Cutting planes from counting electrons and coupling spins: 11 electrons in 9 orbitals of the radical cation of chloroform with its C–Cl4 bond stretched to 3.65 Å

CHCl₃⁺, the radical cation of chloroform (SMILES ClC(Cl)Cl, with its heavy atoms numbered from the left), with its C–Cl4 bond stretched from 1.77 to 3.65 Å. Bond lengths in Å: C–H 1.12. We keep 11 electrons in 9 localized ROHF/6-31G orbitals of the doublet, and freeze the other 46. Filled in the mean field: 1 = s(Cl4), 2 = σ(C–H), 3 = p(Cl3), 4 = p(Cl4), 5 = pz(Cl4). Half filled: 6 = p′(Cl4). Empty: 7 = p(C), 8 = σ*(C–H), 9 = outer p(Cl4). Outer orbitals lie beyond the valence shells.

H = Σ h_pq E_pq + ½ Σ (pq|rs)(E_pq E_rs − δ_qr E_ps), where E_pq = a_p†a_q + b_p†b_q, and a and b annihilate up and down electrons. Our bounds are for this finite model, defined by these rounded integrals, with h_pq = h_qp, (pq|rs) = (qp|rs) = (rs|pq) and all others zero. Repulsion integrals under 6 were replaced by their mean field. All energies are in millihartree.
h11 = −4683, h22 = −3321, h33 = −2619, h44 = −3993, h55 = −3989, h66 = −4020, h77 = −2751, h88 = −2347, h99 = −2753, h12 = −1, h13 = −3, h14 = 54, h17 = 7, h19 = −35, h23 = 37, h24 = 4, h27 = −28, h28 = −148, h29 = −12, h34 = 22, h35 = −1, h37 = −156, h38 = −3, h39 = −17, h47 = −99, h49 = 606, h78 = −52, h79 = 70, h89 = −6
(11|11) = 582, (11|22) = 141, (11|33) = 119, (11|44) = 527, (11|55) = 533, (11|66) = 539, (11|77) = 150, (11|88) = 134, (11|99) = 407, (22|22) = 712, (22|33) = 268, (22|44) = 146, (22|55) = 137, (22|66) = 138, (22|77) = 473, (22|88) = 635, (22|99) = 162, (33|33) = 494, (33|44) = 121, (33|55) = 117, (33|66) = 117, (33|77) = 310, (33|88) = 253, (33|99) = 130, (44|44) = 523, (44|55) = 469, (44|66) = 474, (44|77) = 155, (44|88) = 139, (44|99) = 404, (55|55) = 533, (55|66) = 479, (55|77) = 145, (55|88) = 132, (55|99) = 371, (66|66) = 545, (66|77) = 145, (66|88) = 132, (66|99) = 374, (77|77) = 515, (77|88) = 423, (77|99) = 173, (88|88) = 639, (88|99) = 153, (99|99) = 348
(14|14) = 114, (15|15) = 116, (16|16) = 118, (19|19) = 31, (23|23) = 6, (27|27) = 47, (28|28) = 154, (37|37) = 55, (45|45) = 29, (46|46) = 30, (49|49) = 71, (56|56) = 30, (59|59) = 9, (69|69) = 9, (78|78) = 23, (79|79) = 7
(11|17) = −7, (11|19) = 12, (11|27) = 10, (11|28) = 8, (11|37) = 12, (11|47) = 34, (11|49) = −127, (11|79) = −22, (22|14) = −18, (22|23) = −6, (22|27) = −18, (22|28) = 32, (22|29) = 12, (22|34) = −7, (22|37) = 77, (22|38) = 8, (22|39) = 9, (22|47) = −24, (22|79) = 30, (33|14) = −13, (33|27) = −12, (33|28) = 29, (33|37) = −68, (33|38) = −6, (33|47) = −14, (33|78) = −6, (33|79) = 11, (44|14) = 8, (44|27) = 11, (44|28) = 9, (44|37) = 14, (44|47) = 32, (44|49) = −111, (44|79) = −20, (55|19) = 8, (55|27) = 9, (55|28) = 8, (55|37) = 11, (55|47) = 29, (55|49) = −98, (55|79) = −18, (66|19) = 8, (66|27) = 9, (66|28) = 7, (66|37) = 11, (66|47) = 29, (66|49) = −101, (66|79) = −18, (77|14) = −20, (77|28) = 105, (77|34) = −7, (77|37) = 74, (77|39) = 10, (77|47) = −27, (77|79) = 34, (88|14) = −17, (88|23) = −7, (88|27) = −16, (88|28) = −36, (88|29) = 11, (88|34) = −6, (88|37) = 64, (88|38) = 8, (88|39) = 7, (88|47) = −21, (88|79) = 26, (88|89) = −7, (99|14) = −8, (99|19) = 6, (99|27) = 13, (99|28) = 13, (99|37) = 17, (99|47) = 19, (99|49) = −61, (99|79) = −15
(14|17) = 11, (14|19) = −45, (23|27) = 16, (23|28) = 6, (23|78) = 9, (27|28) = 10, (27|38) = 8, (27|78) = 28, (28|37) = 26, (28|47) = −6, (28|79) = 13, (28|89) = 6, (37|79) = 8, (38|78) = 7, (45|59) = −7, (46|69) = −8, (47|49) = −12, (49|79) = 7

How far can a lower bound on the energy E of the lowest doublet be raised by linear inequalities that can be derived by hand, with no new matrix conditions? The variational 2-RDM (two-electron reduced density matrix) lower bound, or bootstrap, is a semidefinite program. Its unknowns are the one- and two-body moments (expectation values), and it minimizes ⟨H⟩ under conditions that the true state meets. The moments that it finds, the minimizer, need not be those of any state. They can be taken real, and averaged over spin rotations and the changes of orbitals' signs that leave H unchanged. For an open shell, averaging over rotations makes the program smaller but the bound weaker. We start with the sum rules ⟨N⟩ = 11, ⟨E_pq N⟩ = 11⟨E_pq⟩ and ⟨S²⟩ = ¾, and with ⟨O†O⟩ ≥ 0 for every O that removes two electrons (the P condition), adds two (Q) or moves one (G). At each step we try several further conditions, and keep the cheapest that gains at least two thirds as much as the best.

For orbital 1, say, α1 = a1†a1, β1 = b1†b1, α1′ = 1 − α1, n1 = E11, m1 = 2 − n1, q1 = n1 − 1, S1 is its spin, and z1, s1 and d1 project on zero, single and double occupation. A configuration lists the number of electrons in each orbital. The upper bound comes from a truncated configuration-interaction (CI) trial state, here multireference CISD (up to two electrons moved from 222221000, 202221020 or 220221200), at −25313.941. Its main configurations, with their weights rounded down, are 222221000 97.6%, 202221020 0.75%, 220221200 0.52%, 221221100 0.34%, 222021002 0.20%, 211221110 0.17%. We build several such states with the help of full CI, which is affordable here, and pick one with a small error. Full CI also guides the search, by showing how much is left to gain. Numbers are computed in floating point unless they are called proved. Proved bounds are rounded outwards. Unproved energies and gains can be off by 1 in their last digit, as we round them so that they add up. Working uses the printed numbers, an expectation value given without working uses the unrounded moments, and a 0 may be a small number rounded.

Step 1. P, Q and G give −25317.328, which leaves a gap of 3.387. We show a few of the moments, rounded, in units of 10⁻⁴. We mostly pick ones that differ a lot from the trial state's, or that a test below depends on.
moment | meaning | trial state | minimizer
q6 | excess electrons in p′(Cl4) | 0 | 414
s6 | p′(Cl4) singly occupied | 10000 | 9585
z2 | σ(C–H) empty | 97 | 117
m2n7 | holes in σ(C–H) times electrons in p(C) | 98 | 279
m4q6 | holes in p(Cl4) times excess electrons in p′(Cl4) | 0 | 337
S2·S7 | spin correlation of σ(C–H) and p(C) | 4 | 22
E72E83 | electrons from σ(C–H) to p(C) and from p(Cl3) to σ*(C–H) | −39 | −316
Against the trial state, the minimizer changes the terms of H that move no electrons by +6.38. Among the others, it saves most on moving two electrons from σ(C–H) and p(Cl3) to p(C) and σ*(C–H) (−1.41), then a pair from σ(C–H) to p(C) (−1.29), then an electron from p(Cl4) to p(C) (−1.22).

To find the numbered tests, we scan thousands of simple inequalities at the minimizer, and pick a few that it breaks, favouring short ones with a large estimated gain.

(1) W = S2·S3 − 2 S2·S7 vanishes unless σ(C–H) has an unpaired electron. If only orbital 3 has one too, W ≥ −¾, and if only 7 has, W ≥ −½. If both have, W is −¼ in the quartet and ¼ ± ½√7 in the doublets. So, rounding down, W ≥ −(9/8) s2.
⟨(9/8) s2 + S2·S3 − 2 S2·S7⟩ = (9/8)(17) + (−17) − 2(22) ≈ −42, which is impossible. The trial state gives 7.9. Mixing in 42/49.9 ≈ 84% of the trial state would repair it, so alone it can close at most that much of the gap.

(2) X = m4 + m5 − q6, or 5 less the electrons in p(Cl4), pz(Cl4) and p′(Cl4), takes integer values, so X² ≥ X.
⟨X⟩ = ⟨m4 + m5 − q6⟩ = 457 + 271 − 414 = 314
⟨X²⟩ = ⟨1 + m4 + m5 + 2 z4 + 2 z5 − s6 + 2 m4m5 − 2 m4q6 − 2 m5q6⟩ = 10000 + 457 + 271 + 2(34) + 2(2) − 9585 + 2(7) − 2(337) − 2(209) = 137
⟨½X(X − 1)⟩ = ½(137) − ½(314) = −88.5, which is impossible. The trial state gives 24.5. So alone it can close at most 88.5/113 ≈ 78% of the gap.

(3) X = β7 + β8 − α2′ takes integer values, so X(X − 1) ≥ 0.
⟨½X(X − 1)⟩ = ⟨α2′ − α2′β7 − α2′β8 + β7β8⟩ = 126 − 77 − 98 + 6 = −43, which is impossible. The trial state gives 4.3.

A triangle inequality says that the probabilities of an occupation pattern on three spin orbitals and of its opposite have a nonnegative sum.
A condition's cost is its number of Lagrange multipliers: one for an equation or inequality, and r(r + 1)/2 for each spin block with r rows, which makes 10044 for P, Q and G. Its gain is the rise in the bound when we add it and solve again.
condition | cost | gain
(1) alone | 1 | 0.135
(2) alone | 1 | 0.368
(3) alone | 1 | 0.781
(2) for every choice of orbitals | 84 | 0.368
(3) for every choice of orbitals | 252 | 0.883
all triangle inequalities | 1632 | 1.101
We keep (3) alone, and the gap falls to 2.606.

Step 2. The unit is now 10⁻⁵.
moment | meaning | trial state | minimizer
d9 | outer p(Cl4) doubly occupied | 214 | 264
m4 | holes in p(Cl4) | 577 | 3693
m2n7 | holes in σ(C–H) times electrons in p(C) | 983 | 2135
S4·S7 | spin correlation of p(Cl4) and p(C) | −45 | −1540
E82E73 | electrons from σ(C–H) to σ*(C–H) and from p(Cl3) to p(C) | −6885 | −8947

(4) X = α7 + α8 − α2′ takes integer values, so X(X − 1) ≥ 0.
⟨½X(X − 1)⟩ = ⟨α2′ − α2′α7 − α2′α8 + α7α8⟩ = 1193 − 557 − 1030 + 252 = −142, which is impossible. The trial state gives 0.1.

(5) The spin of outer p(Cl4) can't pair fully with p′(Cl4) and p(C) at once. They have spin j ≤ 1, and its product with a spin ½ is at least −(j + 1)/2. So S9·(S6 + S7) ≥ −s9.
⟨s9 + S6·S9 + S7·S9⟩ = 55 + (−73) + (−49) = −67, which is impossible. The trial state gives 17.9. So alone it can close at most 67/84.9 ≈ 79% of the gap.

(6) The spin of p′(Cl4) can couple to outer p(Cl4) only while that holds one electron, and S6·S9 is −¾ in a singlet and ¼ in a triplet. So S6·S9 ≥ −¾ s9.
⟨¾ s9 + S6·S9⟩ = ¾(55) + (−73) ≈ −32, which is impossible. The trial state gives 31. So alone it can close at most 32/63 ≈ 51% of the gap.

condition | cost | gain
(4) alone | 1 | 0.168
(5) alone | 1 | 0.035
(6) alone | 1 | 0.014
(2) alone | 1 | 0.121
(6) for every choice of orbitals | 72 | 0.015
(4) for every choice of orbitals | 84 | 0.259
(5) for every choice of orbitals | 252 | 0.053
all triangle inequalities | 1632 | 0.320
We keep (4) for every choice of orbitals, and the gap falls to 2.347.

Step 3. The unit is now 10⁻⁴.
moment | meaning | trial state | minimizer
m4 | holes in p(Cl4) | 58 | 352
s6 | p′(Cl4) singly occupied | 10000 | 9766
z2 | σ(C–H) empty | 97 | 107
m3n7 | holes in p(Cl3) times electrons in p(C) | 270 | 396
E82E73 | electrons from σ(C–H) to σ*(C–H) and from p(Cl3) to p(C) | −689 | −867

(7) X = α7 + β7 + α8 − α2′ − α3′ takes integer values, so X(X − 1) ≥ 0.
⟨½X(X − 1)⟩ = ⟨α2′ + α3′ + α2′α3′ − α2′α7 − α2′β7 − α2′α8 − α3′α7 − α3′β7 − α3′α8 + α7β7 + α7α8 + β7α8⟩ = 118 + 113 + 19 − 45 − 53 − 102 − 110 − 88 − 14 + 85 + 29 + 33 = −15, which is impossible. The trial state gives 0.2.

(8) W = S2·S8 − 3 S2·S7 vanishes unless σ(C–H) has an unpaired electron. If only orbital 8 has one too, W ≥ −¾, and if only 7 has, W ≥ −¾. If both have, W is −½ in the quartet and ½ ± ½√13 in the doublets. So, rounding down, W ≥ −(11/8) s2.
⟨(11/8) s2 + S2·S8 − 3 S2·S7⟩ = (11/8)(22) + (−12) − 3(12) = −17.75, which is impossible. The trial state gives 10.3. So alone it can close at most 17.75/28.05 ≈ 63% of the gap.

(9) X = n7 + n8 − m2 − m3, the electrons in σ(C–H), p(Cl3), p(C) and σ*(C–H) less 4, takes integer values, so X² ≥ X.
⟨X⟩ = ⟨n7 + n8 − m2 − m3⟩ = 369 + 209 − 236 − 226 = 116
⟨X²⟩ = ⟨m2 + m3 + n7 + n8 + 2 z2 + 2 z3 + 2 d7 + 2 d8 + 2 m2m3 − 2 m2n7 − 2 m2n8 − 2 m3n7 − 2 m3n8 + 2 n7n8⟩ = 236 + 226 + 369 + 209 + 2(107) + 2(65) + 2(85) + 2(85) + 2(96) − 2(195) − 2(393) − 2(396) − 2(75) + 2(125) = 48
⟨½X(X − 1)⟩ = ½(48) − ½(116) = −34, which is impossible. The trial state gives 0.2.

condition | cost | gain
(7) alone | 1 | 0.072
(8) alone | 1 | 0.061
(9) alone | 1 | 0.171
(2) alone | 1 | 0.048
(7), (8) and (9) | 3 | 0.209
all triangle inequalities | 1632 | 0.061
We keep (9) alone, and the gap falls to 2.176.

Step 4. The unit is now 10⁻⁵.
moment | meaning | trial state | minimizer
q6 | excess electrons in p′(Cl4) | 0 | 1954
s6 | p′(Cl4) singly occupied | 100000 | 98043
z2 | σ(C–H) empty | 970 | 1050
S1·S4 | spin correlation of s(Cl4) and p(Cl4) | 0 | 8
E82E73 | electrons from σ(C–H) to σ*(C–H) and from p(Cl3) to p(C) | −6885 | −8226
Against the trial state, the minimizer changes the terms of H that move no electrons by +4.44. Among the others, it saves most on moving two electrons from σ(C–H) and p(Cl3) to p(C) and σ*(C–H) (−0.88), then a pair from p(Cl3) to p(C) (−0.85), then an electron from p(Cl4) to p(C) (−0.79).

(10) The spin of p(Cl4) can couple to s(Cl4) only while that holds one electron. So S1·S4 ≤ ¼ s1.
⟨¼ s1 − S1·S4⟩ = ¼(1) − 8 = −7.75, which is impossible. The trial state gives 0.2.

(11) W = S2·S4 − 3 S2·S7 vanishes unless σ(C–H) has an unpaired electron. If only orbital 4 has one too, W ≥ −¾, and if only 7 has, W ≥ −¾. If both have, W is −½ in the quartet and ½ ± ½√13 in the doublets. So, rounding down, W ≥ −(11/8) s2.
⟨(11/8) s2 + S2·S4 − 3 S2·S7⟩ = (11/8)(189) + (−181) − 3(100) ≈ −221, which is impossible. The trial state gives 203. So alone it can close at most 221/424 ≈ 52% of the gap.

condition | cost | gain
(10) alone | 1 | 0.010
(11) alone | 1 | 0.027
(7) alone | 1 | 0.000
(10) for every choice of orbitals | 72 | 0.080
all triangle inequalities | 1632 | 0.024
The last addition has cut the gain of (7) from 0.072 to 0.000. We keep (10) for every choice of orbitals, and the gap falls to 2.096.

In one more step we solve with 3 conditions, but the one that we would keep narrows the gap by under 1%. We stop without it.

Erdahl's T1 condition is ⟨O†O + OO†⟩ ≥ 0 for any sum O of products of three annihilators. The three-body terms cancel. T2 is like T1, but for products of a creator followed by two annihilators. T2′ extends T2 by letting each of its two squares add its own single annihilators, on any of the same orbitals, to O.
These four additions cost 158, and close 38% of the gap. Leaving out each addition in turn would lose 0.000, 0.245, 0.133 and 0.080. So (3) could now be dropped. For comparison, P, Q and G would leave 0.642 with all of T1 at a cost of 32490, or 0.137 with all of T2′ at a cost of 332028. On top of all of T2′, our inequalities would still gain 0.067, so it doesn't imply them all.

For the member of the multiplet with Sz = S, which S₊ annihilates, instead of the average over rotations, P, Q and G alone would cost 29151 and leave an energy gap of 2.746.

For the conditions that we kept, the Lagrange multipliers write H as a constant plus terms with nonnegative expectation values (a sum-of-squares certificate, too long to print). Rounding them and the trial state, checking in exact arithmetic and rounding the result outwards proves −25316.038 ≤ E ≤ −25313.941.
Evaluating the certificate in the trial state shows where the remaining gap is, rounded so as to add up: 0.366 in P, 0.449 in Q, 1.185 in G, 0.051 in (4) for every choice of orbitals, 0.002 in (9) and 0.043 in (10) for every choice of orbitals. The other condition has under 0.001. Full CI gives −25313.984, so 0.043 of the gap is the trial state's own error.